A two-dimensional exciton moving across a magnetic field

An electron and a hole with mass ratio m_h/m_e = 7 have pseudomomentum K = 5 across a field B = 10, which puts their guiding centres K/B = 0.5 apart. In units with reduced mass and Coulomb coupling 1, their relative motion has H = ½(p + A)² + 5.46875(x − 0.5)² + 5.46875y² − 1/r, with A = (−3.75y, 3.75x). Enclose E, the lowest level, in the 2D continuum.

Bounds, including intermediate ones, are rounded outwards (lower ones down, upper ones up), and each ε up to which W ≥ 0 is proved is rounded down. Gaps and percentages come from the printed numbers.

Expanded, H = H₀ − 1/r with H₀ = ½p² + 12.5r² − 5.46875x + 3.75L_z + 175/128. Its normal modes have Ω⁴ − 78.125Ω² + 30625/256 = 0, or Ω = 1.25 and 8.75. So its spectrum starts at E₀ = 5.

By the diamagnetic inequality, 0.335(p + A)² − 1/r ≥ −2/0.67. The rest of H is at least 2.267, so E ≥ −0.719. Giving 0.15p² to the attraction puts its level n = 1/2 at −2/0.3. Then H₀ − 0.15p² has Ω⁴ − 63.125Ω² + 3025/256 = 0, or Ω = 0.4333 and 7.933; and a classical minimum of −1.678, so it's at least 2.505. Together, E ≥ −4.162. From above, the trial function e^(−λr) with n, m = 1/2, 0 has ⟨H⟩ = 0.5λ² − 2λ + 175/128 + 18.75/λ², and λ = 3.2 gives E ≤ 1.919.

To prove E ≥ ε, show that H − ε has no negative eigenvalue. For a share t of the kinetic energy, write H − ε = [t(p² + λ²)/2 − 1/r] + W. The bracket is diagonal in the Sturmians, which are Coulomb functions with the common exponent λ and ⟨1/r⟩ = 1. Its entries are tλn − 1, with n = radial nodes + |m| + ½, so only the first few are negative. If W ≥ 0, then W ≥ WP(PWP)⁻¹PW for any projector P (Aronszajn), and with P on a few Sturmians that leaves a finite matrix. For one function φ, with w = ⟨s, Wφ⟩ on each Sturmian s, the determinant changes sign, so that one negative eigenvalue is lifted, if ⟨φ, Wφ⟩ + Σw²/(tλn − 1) < 0. Sturmians left out of a table have w = 0.

Take t = 0.29, λ = 4 and ε = 0.32. Then H₀ − 0.145p² has Ω⁴ − 63.625Ω² + 3481/256 = 0, or Ω = 0.4631 and 7.963; and a classical minimum of −1.512, so it's at least 2.7010. That is at least ε + tλ²/2 = 2.64, so W ≥ 0. For the single Sturmian φ with n, m = 1/2, 0, which L_z annihilates,
  Wφ = [1.42/r − 6.9528125 + 12.5r² − 5.46875x]φ.
The table has each operator's element between s and φ at λ = 1. By scaling, w is their sum with the weights −6.9528125/4 ≈ −1.7382, 12.5/4³ ≈ 0.19531 and −5.46875/4² ≈ −0.34180, plus 1.42 for s = φ.
s (n, m) | overlap | r² | x | w | tλn − 1 | w²/(tλn − 1)
1/2, 0 | 1/2 | 3/4 | 0 | 0.6974 | −0.42 | −1.158
3/2, 0 | −1/2 | −9/4 | 0 | 0.4297 | 0.74 | 0.2495
3/2, 1 | 0 | 0 | 3√2/8 | −0.1813 | 0.74 | 0.04442
3/2, −1 | 0 | 0 | 3√2/8 | −0.1813 | 0.74 | 0.04442
5/2, 0 | 0 | 9/4 | 0 | 0.4394 | 1.9 | 0.1016
5/2, 1 | 0 | 0 | −√6/8 | 0.1047 | 1.9 | 0.0058
5/2, −1 | 0 | 0 | −√6/8 | 0.1047 | 1.9 | 0.0058
7/2, 0 | 0 | −3/4 | 0 | −0.1465 | 3.06 | 0.007014
The last column and ⟨φ, Wφ⟩ = 0.6974 add up to −0.0020 < 0. That lifts the bracket's only negative entry, so E ≥ 0.32.

A mixture φ = Σ c·s does better, at t = 0.26, λ = 4 and ε = 1. Then H₀ − 0.13p² has Ω⁴ − 65.125Ω² + 5041/256 = 0, or Ω = 0.55116 and 8.0512; and a classical minimum of −1.1265, so it's at least 3.1746. That covers ε + tλ²/2 = 3.08. With ⟨X⟩ for ⟨s, Xφ⟩ at λ = 4,
  w = ⟨s, Wφ⟩ = 2.96·n·c − 7.6328125⟨1⟩ + 12.5⟨r²⟩ − 5.46875⟨x⟩ + 3.75⟨L_z⟩.
s (n, m) | c | ⟨1⟩ | ⟨r²⟩ | ⟨x⟩ | ⟨L_z⟩ | w | tλn − 1 | w²/(tλn − 1)
1/2, 0 | 20 | 2.875 | 0.3047 | 0.09944 | 0 | 10.92 | −0.48 | −248.4
3/2, 0 | −3 | −3.375 | −0.9141 | −0.2983 | 0 | 2.646 | 0.56 | 12.50
3/2, 1 | 1 | 0.37500 | 0.11719 | 0.86179 | 0.37500 | −0.2641 | 0.56 | 0.12
3/2, −1 | 2 | 0.7500 | 0.2344 | 0.8618 | −0.7500 | −1.440 | 0.56 | 3.703
5/2, 0 | −1 | 0.125000 | 0.796875 | 0.298311 | 0 | −0.02455 | 1.6 | 3.8e-4
5/2, 1 | 0 | −0.2165 | −0.2030 | −0.4976 | −0.2165 | 1.024 | 1.6 | 0.66
5/2, −1 | 0 | −0.4330 | −0.4059 | −0.4976 | 0.4330 | 2.576 | 1.6 | 4.147
5/2, 2 | 0 | 0 | 0 | 0.13532 | 0 | −0.7400 | 1.6 | 0.34
5/2, −2 | 0 | 0 | 0 | 0.2706 | 0 | −1.480 | 1.6 | 1.4
7/2, 0 | 0 | 0.3750 | 0.04688 | −0.09944 | 0 | −1.732 | 2.64 | 1.1
7/2, 1 | 0 | 0 | 0.1435 | −0.1353 | 0 | 2.534 | 2.64 | 2.432
7/2, −1 | 0 | 0 | 0.28705 | −0.13532 | 0 | 4.328 | 2.64 | 7.095
7/2, 2 | 0 | 0 | 0 | −0.06052 | 0 | 0.3310 | 2.64 | 0.042
7/2, −2 | 0 | 0 | 0 | −0.12103 | 0 | 0.6619 | 2.64 | 0.17
9/2, 0 | 0 | 0 | −0.3516 | 0 | 0 | −4.395 | 3.68 | 5.249
9/2, 1 | 0 | 0 | −0.03706 | 0.1048 | 0 | −1.036 | 3.68 | 0.29
9/2, −1 | 0 | 0 | −0.07412 | 0.1048 | 0 | −1.500 | 3.68 | 0.61
11/2, 0 | 0 | 0 | 0.1172 | 0 | 0 | 1.465 | 4.72 | 0.45
Here Σ cw = 207.3 and the last column sums to −208.1. Their total is negative, so E ≥ 1.

Now P takes all Sturmians with n ≤ N. The upper bound is Rayleigh–Ritz's in the same shells, with its own λ, and both are checked in interval arithmetic.
N | functions | λ | t | lower | upper | gap/binding | seconds, given λ
1/2 | 1 | 4 | 0.29 | 0.32 | 1.96 | 0.43 | 0.02
3/2 | 4 | 5.5 | 0.19 | 0.95 | 1.42 | 0.12 | 0.02
5/2 | 9 | 5.5 | 0.187 | 1.09 | 1.273 | 0.048 | 0.02
9/2 | 25 | 8 | 0.102 | 1.210 | 1.2246 | 0.0039 | 0.03
13/2 | 49 | 8 | 0.1025 | 1.22063 | 1.22149 | 2.3e-4 | 0.05
19/2 | 100 | 8 | 0.1025 | 1.221252 | 1.2212675 | 4.1e-6 | 0.09
27/2 | 196 | 10 | 0.069 | 1.221265289 | 1.221265353 | 1.7e-8 | 0.09
The binding energy obeys 3.778734647 ≤ E₀ − E ≤ 3.778734711, and relative gaps use its lower end. The earlier lower bounds fall short of the best upper one by 51% (diamagnetic inequality), 142% (shared kinetic energy), 24% (one-function projection) and 5.9% (mixture).

Perturbation theory from −2 adds 775/128 at first order, and −24.26 (|m| = 0) and −2.453 (|m| = 1) at second order. Its total, −22.7, is below the best lower bound by 633% of the binding energy.

Keeping only the lowest angular momenta, at N = 13/2 and the same λ, with t searched afresh:
max abs(m) | its weight in ψ at N = 27/2 (uncertified) | lower | upper
0 | 0.9241 | 0.93 | 1.56
1 | 0.0696 | 1.210 | 1.250
2 | 0.0057 | 1.22032 | 1.2246
3 | 5.2e-4 | 1.22046 | 1.22181
4 | 4.5e-5 | 1.22056 | 1.22152

At N = 13/2 and λ = 8, a small t leaves more Sturmians with tλn < 1, and a large t makes W ≥ 0 fail sooner:
t | 1/(tλ) | W ≥ 0 is proved up to ε = | lower
0.01 | 12.5 | 4.636 | none found
0.03 | 4.17 | 3.907 | 1.210
0.06 | 2.08 | 2.805 | 1.2182
0.1025 | 1.22 | 1.221 | 1.22063
0.2 | 0.625 | −2.576 | −2.58

The best Ritz function's moments (uncertified), with the first trial's in brackets, are ⟨1/r⟩ ≈ 5.37 (6.40), ⟨x²⟩ ≈ 0.0907 (0.0732), ⟨y²⟩ ≈ 0.0640 (0.0732), ⟨x⟩ ≈ 0.131 (0) and ⟨L_z⟩ ≈ −0.0690 (0).

Varying K/B, which leaves E₀ the same:
K/B | binding at least | at most
0.05 | 4.8045 | 4.8046
0.3 | 4.4364 | 4.4365
0.5 | 3.7787 | 3.7788
0.65 | 3.0989 | 3.0991

The lowest level of H + gx is concave in g, and its slope is the mean ⟨x⟩. So the chords between lower bounds at ±g and E ≤ 1.221265353 enclose that mean.
g | lower at g | lower at −g | mean ≥ | ≤
2 | 1.424860790 | 0.884375537 | 0.101 | 0.169
0.2 | 1.246786774 | 1.194452596 | 0.1276 | 0.1341
0.02 | 1.223874737 | 1.218642936 | 0.13046 | 0.13113
The exciton's velocity is dE/dK = 35/32·(0.5 − ⟨x⟩), so 0.40345 ≤ dE/dK ≤ 0.40419, against 35/64 without the field.